Casimir bounds for Mn₁₃ as a 13-site fragment of the kagome lattice

All 13 sites are Mn²⁺ (s = 5/2). H = Σ J Sᵢ·Sⱼ over 17 bonds (model values, cm⁻¹):
J = 1 on the path 6–7–…–11, 1–3, 2–5, 3–6, 3–7, 4–8, 4–9, 5–10, 5–11, 7–12, 8–12, 9–13, 10–13
Bound E₀, the lowest of its 1.3×10¹⁰ energies, by splitting H into solvable pieces.

Bounds are rounded outwards (lower ones down, upper ones up). Gaps, the slack and its shares come from the printed numbers.

If H is a sum of pieces, E₀ is at least the sum of their lowest eigenvalues. S(A) sums the spins on the sites A, so S(A)² = Σ s(s+1) + 2Σ Sᵢ·Sⱼ. Two such spins of sizes a and b, coupled to c (written a ⊗ b → c), have S(A)·S(B) = [c(c+1) − a(a+1) − b(b+1)]/2. Images are under (1 2)(3 5)(6 11)(7 10)(8 9)(12 13).

Minimizing each bond, E₀ ≥ −17×(5/2)×(5/2 + 1) = −148.75. That would need S₇·S(3,6,8,12) = −4×8.75 = −35, below its minimum −27.5.

A star is a site with some of its neighbours. A linear program shares the couplings among stars:
  0.5 S₈·S(4,7,9,12) ≥ −0.5×(5/2)×(10 + 1) = −13.75; likewise S₉·S(4,8,10,13)
  S₃·S(1,6,7) ≥ −(5/2)×(15/2 + 1) = −21.25; likewise S₅·S(2,10,11)
  0.5 S₈·S(4,7,12) ≥ −0.5×(5/2)×(15/2 + 1) = −10.625; likewise S₉·S(4,10,13)
  S₇·S(6,12) ≥ −(5/2)×(5 + 1) = −15; likewise S₁₀·S(11,13)
Pairs in several pieces get their full J: 2×0.5 = 1 on 4–8, 7–8, 8–9, 8–12 (and pairs equivalent by symmetry). So E₀ ≥ −2×13.75 − 2×21.25 − 2×10.625 − 2×15 = −121.25. No weights do better: ⟨Sᵢ·Sⱼ⟩ = −8.75 on 1–3, 2–5, 6–7, 8–12, 9–13, 10–11; −6.25 on 3–6, 3–7, 4–8, 4–9, 5–10, 5–11, 7–8, 7–12, 8–9, 9–10, 10–13 obeys all such inequalities at this energy. But it makes S(3,6,7)² = 26.25 + 2×(−2×6.25 − 8.75) = −16.25, below its minimum 0.75.

Adding triangles:
  0.5 S(3,6,7)² ≥ 0.5×(1/2)×(3/2) = 0.375; likewise S(5,10,11)²
  0.5 S(4,8,9)² ≥ 0.5×(1/2)×(3/2) = 0.375
  0.5 S(7,8,12)² ≥ 0.5×(1/2)×(3/2) = 0.375; likewise S(9,10,13)²
  S₁·S₃ ≥ −(5/2)×(5/2 + 1) = −8.75; likewise S₂·S₅
Subtract the squares' s(s+1) terms, 7.5×8.75 = 65.625. So E₀ ≥ 2×0.375 + 0.375 + 2×0.375 − 2×8.75 − 65.625 = −81.25.

Any state's mean energy bounds E₀ from above. A collinear state with 3, 5, 7, 9 down frustrates 3–7, 4–8, 8–12, 10–11, 10–13 and gives −12×6.25 + 5×6.25 = −43.75. In a coupled state Sᵢ acts as gᵢS(A) (projection theorem), with g = 1 at first. Joining A to B adds the energy K times the product S(A)·S(B), where K = Σ J gᵢgⱼ over the bonds between them:
  Align S(3,9,11,12) to 10: g = 1/4.
  Align S(4,7) to 5: g = 1/2.
  Align S(5,13) to 5: g = 1/2.
  Align S(6,8) to 5: g = 1/2.
  S₂ with S(5,13), 5/2 ⊗ 5 → 5/2: product (8.75 − 8.75 − 30)/2 = −15, K = 1×(1/2) = 0.5, energy −7.5; g scales by (8.75 − 15)/8.75 = −5/7 and 12/7.
  S(4,7) with S(6,8), 5 ⊗ 5 → 5: product (30 − 30 − 30)/2 = −15, K = 3×1×(1/2)×(1/2) = 0.75, energy −11.25; g scales by 1/2 and 1/2.
  S(2,5,13) with S₁₀, 5/2 ⊗ 5/2 → 2: product (6 − 8.75 − 8.75)/2 = −5.75, K = 2×1×(6/7) = 12/7, energy −69/7; g scales by 1/2 and 1/2.
  S(2,5,10,13) with S(4,6,7,8), 2 ⊗ 5 → 7: product (56 − 6 − 30)/2 = 10, K = 0, energy 0; g scales by (6 + 10)/56 = 2/7 and 5/7.
  S(2,4…8,10,13) with S(3,9,11,12), 7 ⊗ 10 → 3: product (12 − 56 − 110)/2 = −77, K = 6×1×(5/28)×(1/4) + 2×1×(6/49)×(1/4) + 2×1×(1/7)×(1/4) = 157/392, energy −1727/56; g scales by (56 − 77)/12 = −7/4 and 11/4.
  S₁ with S(2…13), 5/2 ⊗ 3 → 1/2: product (0.75 − 8.75 − 12)/2 = −10, K = 1×(11/16) = 0.6875, energy −6.875.
So E₀ ≤ −7.5 − 11.25 − 69/7 − 1727/56 − 6.875 = −1857/28, with S = 1/2.

method | certified E₀ | relative gap to −71.717
17 bonds | ≥ −148.750 | 107%
+ 57 stars | ≥ −121.250 | 69%
+ 5 triangles | ≥ −81.250 | 13%
+ mixtures of S(A)², S(B)², S(A)·S(B) on pairs, ≤ 6 connected sites, stars or bicliques (0.8 s) | ≥ −80.349 | 12%
SDP, ⟨O†O⟩ ≥ 0 for O linear in the spins (42 moments, <0.1 s) | ≥ −83.126 | 16%
SDP, O quadratic (1611 moments, 2 s) | ≥ −74.196 | 3.5%
collinear | ≤ −43.750 | 39%
coupled | ≤ −66.321 | 7.5%
matrix-product state (80 multiplets kept, S = 3/2, 4 s) | ≤ −71.717 | 0

Uncertified ⟨Sᵢ·Sⱼ⟩, averaged over images, in the matrix-product state (coupled state in brackets): −7.81 (−7.19) on 1–3, −3.95 (−2.90) on 3–6, −2.45 (−4.18) on 3–7, −4.31 (−3.59) on 4–8, −4.65 (−3.25) on 6–7, −2.62 (−3.25) on 7–8, −4.63 (−4.18) on 7–12, −2.73 (−3.44) on 8–9, −4.08 (−2.90) on 8–12. The last split's slack, −71.717 + 81.25 = 9.533, divides among its pieces by how far their means in that state (from unrounded correlations) exceed their minima:
piece | mean | minimum | share with images
0.5 S(3,6,7)² | 2.07 | 0.375 | 36%
0.5 S(7,8,12)² | 1.8 | 0.375 | 30%
S₁·S₃ | −7.81 | −8.75 | 20%
0.5 S(4,8,9)² | 1.78 | 0.375 | 15%
Rounding makes the shares total 101%.